Raising a lower bound with T1 and T2 operators, a few at a time: two B–H σ bonds of the molecule CH₆BNO (SMILES BONC)

The molecule CH₆BNO (SMILES BONC). Bond lengths in Å: B–H5 1.17; B–H6 1.18. We keep 4 electrons in 5 localized RHF/6-31G orbitals, and freeze the other 28. Filled in the mean field: 1 = σ(B–H6), 2 = σ(B–H5). Empty: 3 = σ*(B–H6), 4 = σ*(B–H5), 5 = outer σ(H5–B–H6). Outer orbitals lie beyond the valence shells.

Let a_p and b_p remove an up and a down electron from orbital p, and E_pq = a_p†a_q + b_p†b_q. Then H = Σ h_pq E_pq + ½ Σ (pq|rs) (E_pq E_rs − δ_qr E_ps) is defined by these rounded integrals, with h_pq = h_qp and (pq|rs) = (qp|rs) = (rs|pq). Any others are set to zero. That can drop small repulsion integrals, apart from their mean field, which we add to h. With that and the rounding, this H is only a model of the active space. Energies are in millihartree.
h11 = −1868, h22 = −1855, h33 = −1058, h44 = −1036, h55 = −756, h12 = −87, h13 = −75, h14 = −39, h15 = 137, h23 = −38, h24 = −80, h25 = 161, h34 = −98, h35 = 67, h45 = 99
(11|11) = 631, (11|22) = 328, (11|33) = 590, (11|44) = 358, (11|55) = 370, (22|22) = 634, (22|33) = 358, (22|44) = 596, (22|55) = 400, (33|33) = 596, (33|44) = 384, (33|55) = 368, (44|44) = 604, (44|55) = 393, (55|55) = 351
(12|12) = 9, (13|13) = 141, (14|14) = 19, (15|15) = 40, (23|23) = 19, (24|24) = 142, (25|25) = 51, (34|34) = 21, (35|35) = 27, (45|45) = 33
(11|12) = 8, (11|13) = −51, (11|14) = −12, (11|15) = −93, (11|23) = 29, (11|24) = 71, (11|25) = −27, (11|34) = 5, (11|35) = 36, (11|45) = −7, (22|12) = 6, (22|13) = 68, (22|14) = 31, (22|15) = −22, (22|23) = −10, (22|24) = −51, (22|25) = −106, (22|34) = 9, (22|35) = −6, (22|45) = 36, (33|12) = 5, (33|13) = −49, (33|14) = −10, (33|15) = −89, (33|23) = 21, (33|24) = 74, (33|25) = −36, (33|35) = 35, (33|45) = −10, (44|12) = 4, (44|13) = 73, (44|14) = 23, (44|15) = −29, (44|23) = −9, (44|24) = −52, (44|25) = −102, (44|34) = 2, (44|35) = −8, (44|45) = 37, (55|12) = 9, (55|13) = −2, (55|14) = 16, (55|15) = −28, (55|23) = 11, (55|24) = −14, (55|25) = −37, (55|34) = 13, (55|35) = 13, (55|45) = 18
(12|13) = 9, (12|14) = 10, (12|23) = 10, (12|24) = 11, (12|34) = 10, (12|35) = −3, (12|45) = −4, (13|14) = 6, (13|15) = 12, (13|23) = −7, (13|24) = 21, (13|25) = −18, (13|34) = −9, (13|35) = −45, (13|45) = −7, (14|15) = 3, (14|23) = 9, (14|24) = −7, (14|25) = −5, (14|34) = 16, (14|35) = −3, (14|45) = 2, (15|23) = −5, (15|24) = −16, (15|25) = 6, (15|35) = −13, (15|45) = 6, (23|24) = 9, (23|25) = 3, (23|34) = 15, (23|45) = −3, (24|25) = 12, (24|34) = −8, (24|35) = −5, (24|45) = −51, (25|35) = 5, (25|45) = −16, (35|45) = 5

E₀ is the lowest energy of this finite-basis H for 4 electrons with total spin 0. ⟨H⟩ is linear in the moments γ_pq = ⟨E_pq⟩ and Γ(pq|rs) = ⟨E_pq E_rs⟩ − δ_qr γ_ps, the spin-free one- and two-electron reduced density matrices (RDMs). As H is real, we can take the state to be real, with γ_pq = γ_qp and Γ(pq|rs) = Γ(rs|pq) = Γ(qp|sr). Minimizing ⟨H⟩ over all values of the moments that meet a chosen set of necessary conditions is a semidefinite program, and gives a lower bound (the variational 2-RDM method, or bootstrap).

Our operators are the excitations E_pq, the triplet excitations M_pq = √6 b_p†a_q, the singlet pairs S_pq = b_q a_p + b_p a_q, the triplet pairs T_pq = √6 a_q a_p, the hole pairs S† and T†, and c_p = √2 a_p and c†. The square roots only clear fractions. Averaging a state over all directions of its spin leaves γ and Γ unchanged, so we always do so, for trial states too. Then γ and Γ determine the averages of our operators' products, through ⟨a_p†a_q⟩ = γ_pq/2, ⟨a_p†b_r†b_s a_q⟩ = [2Γ(pq|rs) + Γ(ps|rq)]/6 and ⟨a_p†a_r†a_s a_q⟩ = [Γ(pq|rs) − Γ(ps|rq)]/6, and the same with a and b exchanged.

The N-representability conditions that we impose are:
- Sum rules, two for the number of electrons and one for the total spin: Σ γ_pp = 4, Σ_r Γ(pq|rr) = 3γ_pq and Σ_r Γ(pr|rq) = 0.
- The square O†O has ⟨O†O⟩ ≥ 0 for every real combination O of the operators in a chosen basis, so that their moment matrix ⟨A†B⟩ is positive semidefinite. It has a block for each type of operator, and the constant 1 counts as type E. Complete blocks give the P (S, T), Q (S†, T†) and G (E, M) conditions.

For a cubic operator O, the three-body terms cancel in the anticommutator {O†, O} = O†O + OO†, which we take as its square. So ⟨{O†, O}⟩ ≥ 0 is one more condition on the same moments (Erdahl). Cubic operators in the basis get blocks of their own, with entries ⟨{A†, B}⟩. The blocks Ec and Ma hold the products E_pq c_r (spin 1/2) and M_pq a_r (spin 3/2), and if complete they give the T2 condition. Sc and Ta hold S_pq c_r (spin 1/2) and T_pq a_r (spin 3/2), and give T1. Not all are independent, as S_pq c_r + S_qr c_p + S_rp c_q = 0. As in the T2′ condition, block Ec can also take linear operators L′ and L″, through ⟨(O + L′)†(O + L′) + (O + L″)(O + L″)†⟩ ≥ 0. We still write this as ⟨{O†, O}⟩, counting L′ and L″ among O's terms and marking them, as in c1′ and c1″.

This H is small enough to diagonalize, so we do that first. To make a trial state, we take the main kets of the exact lowest state, and optimize and round their amplitudes. This trial state, which we don't normalize, gives an upper bound. In its kets, pq creates the singlet pair a_p†b_q† + a_q†b_p†, and pp creates a_p†b_p†.
ψ = 1000|11 22⟩ − 83|11 44⟩ − 83|22 33⟩ − 23|11 55⟩ − 17|22 55⟩ + 10|13 25⟩ − 9|11 34⟩ − 8|11 33⟩ + 8|15 24⟩ + 7|12 34⟩ − 7|22 34⟩ − 7|22 44⟩ + 7|33 44⟩ − 5|12 33⟩ − 5|12 44⟩ + 4|12 55⟩ − 4|13 24⟩ + 4|14 25⟩ + 4|15 23⟩ − 3|11 25⟩ − 2|22 35⟩ + 2|33 55⟩ + 2|44 55⟩ − |13 55⟩ + |14 33⟩ + |23 44⟩ − |24 55⟩
Its energy is U ≈ −4914.736, and its correlation energy, counted from its first ket, is 28. The orbitals hold 1.98, 1.98, 0.01, 0.01 and 0.00 electrons, each rounded separately. By the gap we mean U minus the lower bound, and by a gain or loss a rise or fall of the lower bound. We also use E₀ to judge our progress and decide when to stop.

We start with every linear and quadratic operator in the basis. The bound is then −4916.088.

At each step we look for single operators or small groups that would rule out the current minimizer, and shortlist them, mainly by cheap estimates that use ψ. We try each candidate by solving again, and keep the one that raises the bound most per operator. Those that we show or work through are picked afterwards: the winner, and a sample that favours large gains and violations. Choices are made before rounding, and ties or very near ties are broken arbitrarily. Gains, losses and computed bounds follow from the rounded gaps, so a very small gain or loss shows as zero. Moments, matrix entries, weights and other diagnostics are each rounded from unrounded values, so they can disagree in the last digits, or show as zero when small. Numbers are computed in floating point unless they are called proved. Proved bounds are rounded outwards, and the windows between them come from the printed numbers, as do percentages. By the minimizer we mean the optimal moments, taken near their analytic centre if they aren't unique.

In tables, O combines the new operators, and perhaps some already in the basis, so that its square has a negative average at the minimizer.

Step 1, showing only what we keep:
step | gap | add | O | ⟨{O†, O}⟩ | in ψ | gain
1 | 1.352 | M12a3, M21a3, M22a4 | M21a3 − M22a4 + 0.3 M12a3 | −0.0061 | 0.0033 | 0.337

The dual solution is a certificate: it writes ⟨H⟩ as the bound plus nonnegative terms, such as weighted squares. A term's slack is its value in ψ, so the slacks add up to the gap and show where the bound, or ψ, falls short. In a tight certificate, an operator's square can therefore have a large weight only if the operator nearly annihilates ψ. A certificate's split into squares isn't unique, so squares that we quote in different places can come from different splits.

Step 2. The gap is 1.015. We try 62 candidates, and show 4.
Slack in each block or other part of the certificate, leaving out any that rounds to zero: E 0.23, M 0.18, S 0.09, S† 0.06, T 0.22, Ma 0.24.
Terms with most slack, taking at most one from each block: the square of M22a4 − 0.92 M21a3 − 0.24 M12a3 with weight 100 has 0.24; the square of T13 + 0.66 T15 − 0.52 T24 + 0.25 T34 + … with weight 65 has 0.14.
The off-diagonal moments that lower the minimizer's energy most, relative to ψ, are Γ(15|15) = −0.050 (−0.034 in ψ; coefficient 40 in ⟨H⟩, counting every term with this moment), Γ(11|24) = −0.0028 (0.0000 in ψ; coefficient 142 in ⟨H⟩), Γ(25|25) = −0.053 (−0.046 in ψ; coefficient 51 in ⟨H⟩) and γ15 = −0.0013 (0.0000 in ψ; coefficient 274 in ⟨H⟩).
Gains from some candidates: E43c1, E45c1 and E54c1 → 0.000; M12a5 → 0.029; M33a4 → 0.021; M54a5 → 0.028.
A larger group can help where its members can't. So when progress is slow, we may also add many of a block's operators at once, and repeatedly drop those that the certificate needs least. Of the groups along the way that are small enough for one step (never over 14) and keep over 15% of the gain that the pruning starts with, we take the one that gains most per operator. Blocks that are hardly violated or lack fewer than four operators are left out. A dash means that the operators added gain too little to be worth pruning, or that pruning left no such group. In block Ec the pruning starts from only 64 of the missing operators.
block | lowest eigenvalue if complete | missing operators | gain from all | group left by pruning | its gain | per operator
Ec | −0.0042 | 135 | 0.984 | E12c1, E13c5, E24c5, E31c5, E32c3, E33c2, E35c1, E42c5, E44c2, E45c2, E51c3, E52c5, E54c2, c2′ | 0.181 | 0.013
Ma | −0.0044 | 47 | 0.941 | M31a5, M51a4, M52a5 | 0.143 | 0.048
Sc | −0.0051 | 50 | 0.869 | S11c3, S11c4, S11c5, S12c4, S14c2, S22c3, S22c5, S24c3, S33c4, S33c5, S34c2, S35c4, S44c5, S55c3 | 0.210 | 0.015
We keep M31a5, M51a4 and M52a5.

Steps 3 to 5, showing only what we keep:
step | gap | add | O | ⟨{O†, O}⟩ | in ψ | gain
3 | 0.872 | M14a5 | M52a5 − 0.1 M51a4 + 0.07 M31a5 + 0.01 M14a5 | −0.00029 | 0.00022 | 0.043
4 | 0.829 | M12a5 | M22a4 − 0.9 M21a3 − 0.23 M12a3 + 0.1 M12a5 | −0.00040 | 0.0022 | 0.036
5 | 0.793 | M44a5 | M22a4 − 0.8 M21a3 + 0.4 M44a5 − 0.2 M12a3 + 0.1 M12a5 | −0.00031 | 0.0015 | 0.030

Step 6. The gap is 0.763. We try 57 candidates, and show 7.
Gains from some candidates: M11a2 → 0.005; M21a4 → 0.007; M32a4 → 0.022; M34a5, M43a5 and M53a4 → 0.040; M41a5 → 0.006; M53a5 → 0.004; S13c5, S33c1 and S55c1 → 0.005.
We again add many operators at once and prune them. In block Ec the pruning starts from only 64 of the missing operators.
block | lowest eigenvalue if complete | missing operators | gain from all | group left by pruning | its gain | per operator
Ec | −0.0038 | 135 | 0.732 | – | – | –
Ma | −0.0038 | 41 | 0.689 | M13a5, M23a5, M42a5, M51a3, M51a5, M52a3, M52a4 | 0.196 | 0.028
Sc | −0.0045 | 50 | 0.619 | S11c3, S11c5, S14c2, S22c4, S22c5, S33c1, S33c4, S33c5, S44c3, S44c5, S55c1, S55c3, S55c4 | 0.124 | 0.010
We keep M13a5, M23a5, M42a5, M51a3, M51a5, M52a3 and M52a4.

Step 7. The gap is 0.567. We try 38 candidates, and show 8.
Slack by part: E 0.17, M 0.08, S 0.06, S† 0.02, T 0.04, Ma 0.20.
Terms with most slack: the square of M21a3 − 0.82 M22a4 − 0.31 M44a5 + 0.27 M52a5 + … with weight 69 has 0.12; the square of E13 − E24 + 0.46 E15 − 0.43 E11 + … with weight 150 has 0.11; the square of M22 + 0.81 M11 + 0.8 M44 − 0.41 M35 + … with weight 16 has 0.040.
(a) The minimizer has Γ(55|55) = 0.0022 (0.0017 in ψ) and Γ(33|55) = 0.0012 (0.0003 in ψ). For A = M53a5 and B = M44a5,
⟨{A†, A}⟩ = 3γ55 − Γ(33|55) − 2Γ(35|53) − 3Γ(55|55) = 0.00022
⟨{A†, B}⟩ = −2Γ(34|45) − Γ(35|44) = 0.00100, ⟨{B†, B}⟩ = 3γ44 − 3Γ(44|44) − Γ(44|55) − 2Γ(45|54) = 0.0018
So O = A − 0.5B has ⟨{O†, O}⟩ = −0.00033, against 0.0010 in ψ.
Adding M53a5 gains 0.023.
(b) The minimizer has Γ(22|23) = 0.0004 (0.0000 in ψ; coefficient −20 in ⟨H⟩). For A = M21a2, B = M21a3 and C = M12a3,
⟨{A†, A}⟩ = 3γ22 − Γ(11|22) − 2Γ(12|21) − 3Γ(22|22) = 0.0003
⟨{A†, B}⟩ = Γ(11|23) − Γ(12|31) − 3Γ(22|23) = −0.0018, ⟨{B†, B}⟩ = 3γ22 − 2Γ(11|22) + Γ(11|33) − Γ(12|21) − Γ(13|31) − 2Γ(22|33) − Γ(23|32) = 0.0023
⟨{A†, C}⟩ = 3Γ(12|13) = −0.001, ⟨{B†, C}⟩ = −3Γ(12|12) = −0.011, ⟨{C†, C}⟩ = 3γ11 − 2Γ(11|22) − 2Γ(11|33) − Γ(12|21) − Γ(13|31) + Γ(22|33) − Γ(23|32) = 0.08
So O = A + 0.9B + 0.1C has ⟨{O†, O}⟩ = −0.0025, against 0.0025 in ψ.
Adding M21a2 gains 0.048.
(c) The minimizer has γ33 = 0.01517 (0.01483 in ψ) and Γ(11|33) = 0.00106 (0.00134 in ψ). For A = S33c1, B = S13c5 and C = S55c1,
⟨{A†, A}⟩ = 8 − 4γ11 − 8γ33 + 4Γ(11|33) + 4Γ(33|33) = 0.00470
⟨{A†, B}⟩ = 2γ35 + 2Γ(13|51) − 2Γ(33|35) = −0.00125, ⟨{B†, B}⟩ = 4 − 2γ11 − 2γ33 − 2γ55 + 2Γ(11|33) + Γ(11|55) + 2Γ(13|31) + Γ(33|55) = 0.00213
⟨{A†, C}⟩ = 4Γ(35|35) = 0.01463, ⟨{B†, C}⟩ = 2γ35 − 2Γ(11|35) − 2Γ(13|51) − 2Γ(35|55) = 0.00164, ⟨{C†, C}⟩ = 8 − 4γ11 − 8γ55 + 4Γ(11|55) + 4Γ(55|55) = 0.0607
So O = A + 0.8B − 0.26C has ⟨{O†, O}⟩ = −0.00012, against 0.0015 in ψ.
Adding S13c5, S33c1 and S55c1 gains 0.000.
Gains from other candidates: M11a2 → 0.055; M33a5 → 0.003; M41a4 → 0.006; M51a2 → 0.008; M54a5 → 0.017.
We keep M11a2, which takes two electrons from σ(B–H6) and σ(B–H5) and puts one into σ(B–H6). The new certificate has M11a2 in the square of M52a5 + 0.55 M11a2 + 0.19 M22a4 − 0.17 M21a3 + …, with weight 68.

Step 8. The gap is 0.512. We try 39 candidates, and show 7.
The minimizer has Γ(11|14) = 0.0007 (0.0000 in ψ; coefficient −24 in ⟨H⟩). For A = M11a2 and B = M12a4,
⟨{A†, A}⟩ = 3γ11 − 3Γ(11|11) − Γ(11|22) − 2Γ(12|21) = 0.00087
⟨{A†, B}⟩ = 3Γ(11|14) + Γ(12|24) − Γ(14|22) = 0.00207, ⟨{B†, B}⟩ = 3γ11 − 2Γ(11|22) − 2Γ(11|44) − Γ(12|21) − Γ(14|41) + Γ(22|44) − Γ(24|42) = 0.0030
So O = A − 0.6B has ⟨{O†, O}⟩ = −0.00053, against 0.0026 in ψ.
Adding M12a4 gains 0.012.
Other candidates:
add | O | ⟨{O†, O}⟩ | in ψ | gain
M12a4, M21a4, M41a3 | M11a2 − 0.8 M12a4 − 0.4 M41a3 − 0.1 M21a4 | −0.0024 | 0.0029 | 0.050
M13a4 | (no short one found with round coefficients and a sizeable violation) | – | – | 0.029
M21a2 | M21a2 + 0.9 M21a3 + 0.1 M12a3 | −0.00088 | 0.0025 | 0.018
M31a3 | M21a3 − 0.7 M31a3 − 0.5 M22a4 − 0.4 M51a5 + 0.2 M12a3 | −0.00038 | 0.0025 | 0.025
M41a3 | M11a2 − 0.8 M41a3 + 0.3 M51a3 − 0.1 M51a4 + 0.01 M23a5 | −0.00059 | 0.00046 | 0.026
M42a4 | M11a2 − 0.9 M52a4 − 0.5 M42a4 − 0.5 M51a5 − 0.3 M42a5 + 0.15 M52a3 | −0.00013 | 0.00066 | 0.016
We keep M13a4, which takes two electrons from σ*(B–H6) and σ*(B–H5) and puts one into σ(B–H6).

Step 9. The gap is 0.483. We try 38 candidates, and show 7.
The minimizer has Γ(33|44) = 0.0017 (0.0008 in ψ) and Γ(14|32) = −0.00032 (−0.00006 in ψ; coefficient 18 in ⟨H⟩). For A = M11a2, B = M41a3, C = M31a5 and D = M23a5,
⟨{A†, A}⟩ = 3γ11 − 3Γ(11|11) − Γ(11|22) − 2Γ(12|21) = 0.00104
⟨{A†, B}⟩ = −Γ(12|34) − 2Γ(14|32) = 0.001034, ⟨{B†, B}⟩ = 3γ44 + Γ(11|33) − 2Γ(11|44) − Γ(13|31) − Γ(14|41) − 2Γ(33|44) − Γ(34|43) = 0.00165
⟨{A†, C}⟩ = −Γ(12|53) − 2Γ(13|52) = 0.00344, ⟨{B†, C}⟩ = −3Γ(34|35) = −0.00058, ⟨{C†, C}⟩ = 3γ33 − 2Γ(11|33) + Γ(11|55) − Γ(13|31) − Γ(15|51) − 2Γ(33|55) − Γ(35|53) = 0.045
⟨{A†, D}⟩ = 0, ⟨{B†, D}⟩ = Γ(14|25) + 2Γ(15|24) = 0.0564, ⟨{C†, D}⟩ = −3Γ(13|23) = −0.030, ⟨{D†, D}⟩ = 3γ22 − 2Γ(22|33) − 2Γ(22|55) − Γ(23|32) − Γ(25|52) + Γ(33|55) − Γ(35|53) = 5.91
So O = A − 0.9B − 0.1C + 0.01D has ⟨{O†, O}⟩ = −0.00019, against 0.00086 in ψ.
Adding M41a3 gains 0.021.
Other candidates:
add | O | ⟨{O†, O}⟩ | in ψ | gain
M11a3, M21a2, M41a3 | M21a2 + 0.9 M21a3 − 0.6 M41a3 − 0.4 M11a3 + 0.1 M12a3 | −0.0022 | 0.0031 | 0.062
M12a4 | M11a2 − 0.6 M12a4 − 0.1 M31a5 | −0.00075 | 0.0023 | 0.013
M21a2 | M21a2 + 0.9 M21a3 + 0.1 M12a3 | −0.0010 | 0.0025 | 0.020
M31a3 | M21a3 − 0.7 M31a3 − 0.5 M22a4 − 0.4 M51a5 + 0.2 M12a3 | −0.00051 | 0.0025 | 0.022
M31a4, M41a4, M41a5 | M41a4 + M41a5 + 0.3 M51a4 + 0.1 M31a4 − 0.02 M13a4 − 0.01 M23a5 | −0.00063 | 0.0013 | 0.049
M41a4, M41a5 | M41a5 + 0.9 M41a4 − 0.6 M11a2 + 0.3 M51a4 − 0.01 M13a4 − 0.01 M23a5 | −0.00080 | 0.0013 | 0.045
We keep M41a4 and M41a5. Since M41a5 takes an electron from the nearly empty outer σ(H5–B–H6), and its adjoint takes an electron from the nearly empty σ*(B–H5), both nearly annihilate ψ, and its square averages to only 0.0056 there. The new certificate has M41a5 in the square of M52a5 + 0.8 M11a2 + 0.55 M22a4 − 0.44 M41a5 + 0.16 M44a5 + …, with weight 36, and its cross terms with M41a5 supply 16 of the coefficient 46 of Γ(14|44) in ⟨H⟩.

Step 10. The gap is 0.438. We try 35 candidates, and show 7.
(a) The minimizer has Γ(33|44) = 0.0019 (0.0008 in ψ) and Γ(14|32) = −0.00030 (−0.00006 in ψ; coefficient 18 in ⟨H⟩). For A = M11a2, B = M41a3, C = M31a5 and D = M51a4,
⟨{A†, A}⟩ = 3γ11 − 3Γ(11|11) − Γ(11|22) − 2Γ(12|21) = 0.00092
⟨{A†, B}⟩ = −Γ(12|34) − 2Γ(14|32) = 0.00101, ⟨{B†, B}⟩ = 3γ44 + Γ(11|33) − 2Γ(11|44) − Γ(13|31) − Γ(14|41) − 2Γ(33|44) − Γ(34|43) = 0.00170
⟨{A†, C}⟩ = −Γ(12|53) − 2Γ(13|52) = 0.00326, ⟨{B†, C}⟩ = −3Γ(34|35) = −0.0010, ⟨{C†, C}⟩ = 3γ33 − 2Γ(11|33) + Γ(11|55) − Γ(13|31) − Γ(15|51) − 2Γ(33|55) − Γ(35|53) = 0.045
⟨{A†, D}⟩ = −Γ(12|45) − 2Γ(15|42) = 0.0025, ⟨{B†, D}⟩ = −3Γ(34|54) = −0.0005, ⟨{C†, D}⟩ = −3Γ(35|45) = −0.002, ⟨{D†, D}⟩ = 3γ55 + Γ(11|44) − 2Γ(11|55) − Γ(14|41) − Γ(15|51) − 2Γ(44|55) − Γ(45|54) = 0.044
So O = A − 0.6B − 0.1C − 0.07D has ⟨{O†, O}⟩ = −0.00021, against 0.00049 in ψ.
Adding M41a3 gains 0.027.
(b) The minimizer has Γ(22|23) = 0.0007 (0.0000 in ψ; coefficient −20 in ⟨H⟩). For A = M21a2, B = M21a3 and C = M12a3,
⟨{A†, A}⟩ = 3γ22 − Γ(11|22) − 2Γ(12|21) − 3Γ(22|22) = 0.0006
⟨{A†, B}⟩ = Γ(11|23) − Γ(12|31) − 3Γ(22|23) = −0.0016, ⟨{B†, B}⟩ = 3γ22 − 2Γ(11|22) + Γ(11|33) − Γ(12|21) − Γ(13|31) − 2Γ(22|33) − Γ(23|32) = 0.0026
⟨{A†, C}⟩ = 3Γ(12|13) = −0.001, ⟨{B†, C}⟩ = −3Γ(12|12) = −0.012, ⟨{C†, C}⟩ = 3γ11 − 2Γ(11|22) − 2Γ(11|33) − Γ(12|21) − Γ(13|31) + Γ(22|33) − Γ(23|32) = 0.08
So O = A + 0.9B + 0.1C has ⟨{O†, O}⟩ = −0.0017, against 0.0025 in ψ.
Adding M21a2 gains 0.023.
Gains from other candidates: M12a4 → 0.007; M31a3 → 0.023; M31a4 → 0.004; M32a3 → 0.015; M42a3 → 0.012.
We keep M41a3, which takes two electrons from σ(B–H6) and σ*(B–H6) and puts one into σ*(B–H5). Since M41a3 takes an electron from the nearly empty σ*(B–H6), and its adjoint takes an electron from the nearly empty σ*(B–H5), both nearly annihilate ψ, and its square averages to only 0.0015 there. The new certificate has M41a3 in the square of M52a5 + 0.78 M21a3 − 0.72 M22a4 − 0.57 M41a3 + …, with weight 35, and its cross terms with M41a3 supply 63 of the coefficient 142 of Γ(11|24) in ⟨H⟩.

Step 11. The gap is 0.411. We try 29 candidates, and show 4.
add | O | ⟨{O†, O}⟩ | in ψ | gain
M11a3 | M11a2 − 0.7 M11a3 − 0.7 M41a3 − 0.4 M51a3 − 0.2 M31a5 | −0.00090 | 0.0016 | 0.016
M21a2 | M21a2 + 0.9 M21a3 + 0.1 M12a3 | −0.0016 | 0.0025 | 0.019
M31a3 | M31a3 − 0.9 M21a3 + 0.5 M41a4 + 0.5 M51a5 − 0.1 M12a3 | −0.0015 | 0.0019 | 0.019
M51a2 | M51a5 − 0.2 M52a4 − 0.13 M52a3 + 0.12 M51a3 + 0.01 M23a5 + 0.005 M51a2 | −0.000078 | 0.00012 | 0.019
We keep M21a2, which takes two electrons from σ(B–H6) and σ(B–H5) and puts one into σ(B–H5).

Step 12. The gap is 0.392. We try 33 candidates, and show 5.
Slack by part: E 0.115, M 0.027, S 0.044, S† 0.016, T 0.026, Ma 0.164.
Terms with most slack: the square of M21a3 − 0.92 M22a4 + 0.33 M41a4 − 0.33 M44a5 + … with weight 56 has 0.10; the square of E13 − 0.7 E24 + 0.41 E15 − 0.27 E11 + … with weight 196 has 0.07.
add | O | ⟨{O†, O}⟩ | in ψ | gain
M11a3 | M11a2 − 0.9 M41a3 − 0.8 M11a3 − 0.6 M51a3 − 0.2 M31a5 | −0.00051 | 0.0024 | 0.020
M11a3, M31a4, M42a4 | M41a3 + 0.5 M11a3 − 0.4 M42a4 + 0.15 M31a4 − 0.01 M23a5 | −0.0011 | 0.00061 | 0.062
M12a4 | M11a2 − 0.5 M12a4 − 0.3 M41a3 − 0.1 M31a5 | −0.00031 | 0.0017 | 0.015
M32a5 | M51a5 − 0.3 M32a5 − 0.3 M52a4 − 0.17 M52a3 + 0.01 M23a5 − 0.004 M13a5 | −0.000083 | 0.00016 | 0.026
M51a2 | M51a5 − 0.7 M21a2 − 0.3 M11a2 − 0.2 M52a3 + 0.01 M23a5 + 0.01 M51a2 | −0.00034 | 0.00032 | 0.025
We keep M32a5, which takes two electrons from σ(B–H5) and outer σ(H5–B–H6) and puts one into σ*(B–H6).

Step 13. The gap is 0.366. We try 32 candidates.
As a check, we then solve for each operator not yet in block Ma, with these gains: M11a3 → 0.015; M11a4 → 0.005; M11a5 → 0.008; M12a4 → 0.012; M21a4 → 0.003; M21a5 → 0.006; M22a3 → 0.006; M22a5 → 0.006; M23a4 → 0.007; M24a5 → 0.018; M31a2 → 0.005; M31a3 → 0.000; M31a4 → 0.009; M32a3 → 0.002; M32a4 → 0.009; M33a4 → 0.003; M33a5 → 0.002; M34a5 → 0.003; M41a2 → 0.006; M42a3 → 0.012; M42a4 → 0.002; M43a4 → 0.006; M43a5 → 0.005; M51a2 → 0.023; M53a4 → 0.012; M53a5 → 0.007; M54a5 → 0.005.
The best of these is also the best of our candidates. We keep M51a2, which takes two electrons from σ(B–H6) and σ(B–H5) and puts one into outer σ(H5–B–H6).

Step 14. The gap is 0.343. We try 31 candidates, and show 7.
The minimizer has Γ(11|14) = 0.0015 (0.0000 in ψ; coefficient −24 in ⟨H⟩) and Γ(33|44) = 0.0020 (0.0008 in ψ). For A = M41a3, B = M11a2, C = M11a3 and D = M23a5,
⟨{A†, A}⟩ = 3γ44 + Γ(11|33) − 2Γ(11|44) − Γ(13|31) − Γ(14|41) − 2Γ(33|44) − Γ(34|43) = 0.00166
⟨{A†, B}⟩ = −Γ(12|34) − 2Γ(14|32) = 0.00059, ⟨{B†, B}⟩ = 3γ11 − 3Γ(11|11) − Γ(11|22) − 2Γ(12|21) = 0.00099
⟨{A†, C}⟩ = 3γ14 − 3Γ(11|14) − Γ(13|34) − 2Γ(14|33) = −0.00140, ⟨{B†, C}⟩ = −Γ(11|23) − 2Γ(12|31) = 0.00042, ⟨{C†, C}⟩ = 3γ11 − 3Γ(11|11) − Γ(11|33) − 2Γ(13|31) = 0.00232
⟨{A†, D}⟩ = Γ(14|25) + 2Γ(15|24) = 0.049, ⟨{B†, D}⟩ = 0, ⟨{C†, D}⟩ = Γ(11|25) + 2Γ(12|51) = 0.000, ⟨{D†, D}⟩ = 3γ22 − 2Γ(22|33) − 2Γ(22|55) − Γ(23|32) − Γ(25|52) + Γ(33|55) − Γ(35|53) = 5.91
So O = A − 0.8B + 0.7C − 0.01D has ⟨{O†, O}⟩ = −0.00033, against 0.0018 in ψ.
Adding M11a3 gains 0.029.
Gains from other candidates: M12a4 → 0.012; M21a5 → 0.008; M24a5 → 0.019; M31a3, M31a4 and M42a3 → 0.048; M31a4 and M32a3 → 0.040; M43a5 → 0.005.
We keep M11a3, which takes two electrons from σ(B–H6) and σ*(B–H6) and puts one into σ(B–H6). The new certificate has M11a3 in the square of M52a4 − 0.8 M51a3 − 0.6 M31a5 − 0.41 M11a3 + …, with weight 32, and its cross terms with M11a3 supply 64 of the coefficient 274 of γ15 in ⟨H⟩.

Step 15. The gap is 0.314. We try 29 candidates, and show 3.
add | O | ⟨{O†, O}⟩ | in ψ | gain
M24a5 | (no short one found with round coefficients and a sizeable violation) | – | – | 0.025
M31a3, M31a4, M42a3 | M41a4 − 0.8 M31a3 + 0.2 M31a4 + 0.2 M42a3 − 0.1 M42a5 − 0.03 M13a4 | −0.0016 | 0.00046 | 0.047
M31a4, M42a3 | M41a4 + 0.15 M42a3 − 0.12 M42a5 + 0.11 M31a4 − 0.02 M13a4 | −0.00032 | 0.00038 | 0.047
We keep M24a5, which takes two electrons from σ*(B–H5) and outer σ(H5–B–H6) and puts one into σ(B–H5). To see why M42a5 and M24a5 go together, note that (M42a5)†|11 44⟩ = −(M24a5)†|11 22⟩. These kets have amplitudes −83 and 1000 in ψ, so they cancel in the adjoint of M42a5 − 0.083 M24a5. Its square averages to 0.0028 in ψ, against 0.044 for M42a5 alone.

Step 16. The gap is 0.289. We try 28 candidates, and show 3.
Slack by part: E 0.070, M 0.013, S 0.039, S† 0.015, T 0.019, Ma 0.133.
Terms with most slack: the square of M21a3 − 0.92 M22a4 − 0.56 M52a4 − 0.56 M41a3 + … with weight 44 has 0.08; the square of E13 − 0.32 E24 − 0.2 E25 + 0.19 E15 + … with weight 341 has 0.040.
add | O | ⟨{O†, O}⟩ | in ψ | gain
M31a3, M31a4, M42a3 | M31a3 − 0.8 M41a4 − 0.2 M31a4 − 0.2 M42a3 + 0.03 M13a4 | −0.0015 | 0.00081 | 0.078
M31a4, M42a3 | M41a4 + 0.15 M42a3 + 0.11 M31a4 − 0.1 M42a5 − 0.02 M13a4 | −0.00048 | 0.00038 | 0.078
M42a3 | M41a4 − 0.33 M42a5 + 0.15 M42a3 + 0.02 M24a5 − 0.01 M13a4 | −0.00022 | 0.00066 | 0.033
We keep M31a4 and M42a3.

At step 4 we also tried adding many operators at once and pruning them, but got no better small group. With 28 operators added, the bound is −4914.947 and the gap is 0.211. We stop here to keep the program small.

Gains from completing one block: Ec → 0.180; Ma → 0.137; Sc → 0.122; Ta → 0.000.
Completing every cubic block would leave a gap of 0.031.

To see which of the first 15 choices still matter, we take each out of the final basis in turn:
operators | gain when added | loss if removed now
M12a3, M21a3, M22a4 | 0.337 | 0.075
M31a5, M51a4, M52a5 | 0.143 | 0.182
M14a5 | 0.043 | 0.064
M12a5 | 0.036 | 0.007
M44a5 | 0.030 | 0.010
M13a5, M23a5, M42a5, M51a3, M51a5, M52a3, M52a4 | 0.196 | 0.410
M11a2 | 0.055 | 0.055
M13a4 | 0.029 | 0.050
M41a4, M41a5 | 0.045 | 0.093
M41a3 | 0.027 | 0.081
M21a2 | 0.019 | 0.046
M32a5 | 0.026 | 0.015
M51a2 | 0.023 | 0.043
M11a3 | 0.029 | 0.041
M24a5 | 0.025 | 0.056

Call an orbital full if it holds over 1.5 electrons in ψ, empty if under 0.5, and otherwise half-full. This is what the bound loses when a whole class of operators is taken out of the basis, leaving aside the constant and any linear operators:
block | takes electrons from | puts them into | operators | loss
Ma | full, full | full | 2 | 0.145
Ma | empty, full | full | 5 | 0.115
Ma | empty, empty | full | 5 | 0.319
Ma | empty, full | empty | 14 | 0.722
Ma | empty, empty | empty | 1 | 0.010
Ma | full, full | empty | 1 | 0.043

A cheaper search takes the candidate with the highest score per operator at each step, without trying the others. Let −v be the lowest eigenvalue that the candidate's block would have at the minimizer, and s the average in ψ of that eigenvector's square. To offset the factors √6, we divide the violations in blocks Ma and Ta by 1.5 before comparing them. From the same start, each score picks up to 16 operators, and stops sooner if it finds no candidate that fits. These are its picks, and the gap after each:
By the violation v: M12a3, M21a3 and M22a4 → 1.015; M33a4 → 0.994; S13c5, S33c1 and S55c1 → 0.964; S23c1 → 0.958; S25c1 → 0.947; M51a5 and M52a3 → 0.917; M11a4 → 0.891; M12a5 → 0.805; S34c1 → 0.796; S33c2 → 0.783; M11a2 → 0.776.
By the relative violation v/(v + s): M51a4 and M52a5 → 1.271; M14a5 → 1.243; M51a3 → 1.227; M41a5 → 1.198; M32a4 → 1.173; M21a2 → 1.135; M31a5 → 1.069; M42a3 → 1.036; M31a3 → 0.847; M11a2 → 0.778; M13a5 → 0.722; M22a4 → 0.707; M41a3 → 0.648; M51a5 → 0.613; M52a3 → 0.566.
By their product v²/(v + s): M12a3, M21a3 and M22a4 → 1.015; M33a4 → 0.994; S13c5, S33c1 and S55c1 → 0.964; S12c5 and S23c1 → 0.947; M51a5 and M52a3 → 0.917; M33a5, M44a5, M53a4 and M54a5 → 0.857; M53a5 → 0.805.
The search above, which also added many operators at once and pruned them, left 0.567 after 16 operators.

The sum-of-squares certificate for the conditions that we chose, rounded to rational numbers and verified in exact arithmetic, proves E₀ ≥ −4914.947. These are some of its main squares:
weight | operator | slack
121 | M52a5 + 0.44 M21a2 + 0.33 M52a4 + 0.23 M51a5 + … | 0.011
121 | M41a4 + 0.37 M51a5 − 0.24 M42a5 + 0.19 M52a4 + … | 0.003
93 | M51a5 − 0.45 M21a2 + 0.41 M51a3 − 0.23 M42a5 + … | 0.005
81 | M11a2 − 0.28 M31a5 − 0.22 M41a3 + 0.19 M21a2 + … | 0.005
80 | M52a4 − 0.78 M51a3 + 0.53 M42a5 − 0.51 M31a5 + … | 0.021
52 | M41a3 − 0.54 M42a5 + 0.5 M51a3 − 0.46 M21a3 + … | 0.039

With the trial state, we have proved −4914.947 ≤ E₀ ≤ −4914.735, a window of 0.212, or 0.76% of ψ's correlation energy. Our earlier diagonalization gave E₀ ≈ −4914.766, so the lower bound is off by 0.181 and the upper by 0.031.